A parabolic quantum dot with Rashba coupling in a magnetic field

An electron in the continuum plane has H = ½π² + 4.5r² + ½(σ_xπ_y − σ_yπ_x) + ½σ_z, with π = p + 1.25(−y, x) for a field B = 2.5, Pauli matrices σ and ħ = m = e = 1. Enclose E, the lowest level with J = L_z + σ_z/2 = 3/2.

Bounds, including intermediate ones, are rounded outwards (lower ones down, upper ones up). Relative gaps and percentages come from the printed numbers.

The Fock–Darwin frequencies are Ω = √(9 + 1.5625) = 3.25 and Ω ± B/2 = 4.5 and 2. With n₊ and n₋ circular quanta, L_z = n₊ − n₋ and the energy is 3.25 + 4.5n₊ + 2n₋ + ½σ_z. The coupling raises n₊ while turning ↑ to ↓, with the squared element (0.5·4.5)²(n₊ + 1)/3.25 = (81/52)(n₊ + 1), and raises n₋ while turning ↓ to ↑, with (4/13)(n₋ + 1). The sector is a chain with energies aᵢ and bonds bᵢ from i to i + 1:
i | n₊, n₋, spin | aᵢ | bᵢ²
0 | 1, 0, ↑ | 8.25 | 81/26
1 | 2, 0, ↓ | 11.75 | 4/13
2 | 2, 1, ↑ | 14.75 | 243/52
3 | 3, 1, ↓ | 18.25 | 8/13
4 | 3, 2, ↑ | 21.25 | 81/13
5 | 4, 2, ↓ | 24.75 | 12/13
6 | 4, 3, ↑ | 27.75 | 405/52

Read as a gauge field, the coupling costs 0.25, and the diamagnetic inequality gives H ≥ 3 − 0.25 − 0.5 = 2.25. Completing a square on each mode instead leaves 3.25 + 0.5 − 9/26 for ↑ and 3.25 − 0.5 − 2/13 for ↓, so H ≥ 135/52.

Cutting the chain gives upper bounds. For lower bounds, Cauchy–Schwarz trades each bond b of the tail for shifts −w and −b²/w of its two sites. If the tail then stays above ε, there are at most as many levels below ε as negative pivots dᵢ = aᵢ − ε − bᵢ²/dᵢ₊₁.

Keep 3 sites, with w alternating between 0.44 and 0.048 from b₂ on. Site 3 becomes 18.25 − 0.048 − (243/52)/0.44 ≥ 7.58137, and site 4 becomes 21.25 − 0.44 − (8/13)/0.048 ≥ 7.98948. Every two sites these rise by 3.0 and 0.090. At ε = 7.50771:
  d₂ = 7.24229 − 0.44 ≈ 6.80229
  d₁ = 4.24229 − (4/13)/6.80229 ≈ 4.1970564
  d₀ = 0.74229 − (81/26)/4.1970564 ≈ 0.000012
With no negative pivots, E ≥ 7.50771. The plain cut at ε = 7.50814 has
  d₂ = 7.24186
  d₁ = 4.24186 − (4/13)/7.2419 ≈ 4.199372
  d₀ = 0.74186 − (81/26)/4.199372 ≈ −0.0000092
With one negative pivot, E ≤ 7.50814.

Keep 5 sites, with w alternating between 0.37 and 0.048 from b₄ on. Site 5 becomes 24.75 − 0.048 − (81/13)/0.37 ≥ 7.862083160, and site 6 becomes 27.75 − 0.37 − (12/13)/0.048 ≥ 8.149230769. Every two sites these rise by 2.3 and 0.090. At ε = 7.507722884:
  d₄ = 13.742277116 − 0.37 ≈ 13.372277
  d₃ = 10.742277116 − (8/13)/13.372277 ≈ 10.69625768
  d₂ = 7.242277116 − (243/52)/10.69625768 ≈ 6.805388153
  d₁ = 4.242277116 − (4/13)/6.805388153 ≈ 4.19706407293
  d₀ = 0.742277116 − (81/26)/4.19706407293 ≈ 0.000000000080
With no negative pivots, E ≥ 7.507722884. The plain cut at ε = 7.507722935 has
  d₄ = 13.742277065
  d₃ = 10.742277065 − (8/13)/13.742277 ≈ 10.69749667
  d₂ = 7.242277065 − (243/52)/10.69749667 ≈ 6.805438703
  d₁ = 4.242277065 − (4/13)/6.805438703 ≈ 4.19706435776
  d₀ = 0.742277065 − (81/26)/4.19706435776 ≈ −0.00000000055
With one negative pivot, E ≤ 7.507722935.

In exact arithmetic, with gaps relative to the oscillator energy 3.25:
sites | first w | lower | upper | relative gap | seconds
1 | 0.75 | 7.49 | 8.26 | 0.24 | 0.03
2 | 0.048 | 7.5073 | 7.5145 | 0.0022 | 0.04
3 | 0.44 | 7.50771 | 7.50814 | 1.3e-4 | 0.04
4 | 0.048 | 7.5077228 | 7.5077248 | 6.2e-7 | 0.04
5 | 0.37 | 7.507722884 | 7.507722935 | 1.6e-8 | 0.05

The eigenstate's weights on sites 0 to 4 are about 0.8488, 0.1501, 0.0010, 4.1e-5 and 1.4e-7 (uncertified). They give ⟨σ_z⟩ ≈ 0.700. Second-order perturbation theory from site 0 gives 8.25 − (81/26)/3.5 ≈ 7.360, which is below the best lower bound by 4.5% of 3.25.

The lowest level at six values of J:
J | without the coupling | lower | upper
3/2 | 8.25 | 7.50772 | 7.50773
1/2 | 3.75 | 3.34616 | 3.34617
−1/2 | 2.75 | 2.64275 | 2.64276
−3/2 | 4.75 | 4.54289 | 4.54290
−5/2 | 6.75 | 6.44907 | 6.44908
−7/2 | 8.75 | 8.36030 | 8.36031
Of these, J = −1/2 is the lowest. Any other J has n₊ ≥ 2 or n₋ ≥ 4, so its quanta carry at least 8. Completing squares with a share 0.2 of that energy absorbs the coupling, and leaves at least 3.25 + 0.8·8 + min(0.5 − (9/26)/0.2, −0.5 − (2/13)/0.2) ≥ 8.380, so J = −1/2 is the ground state.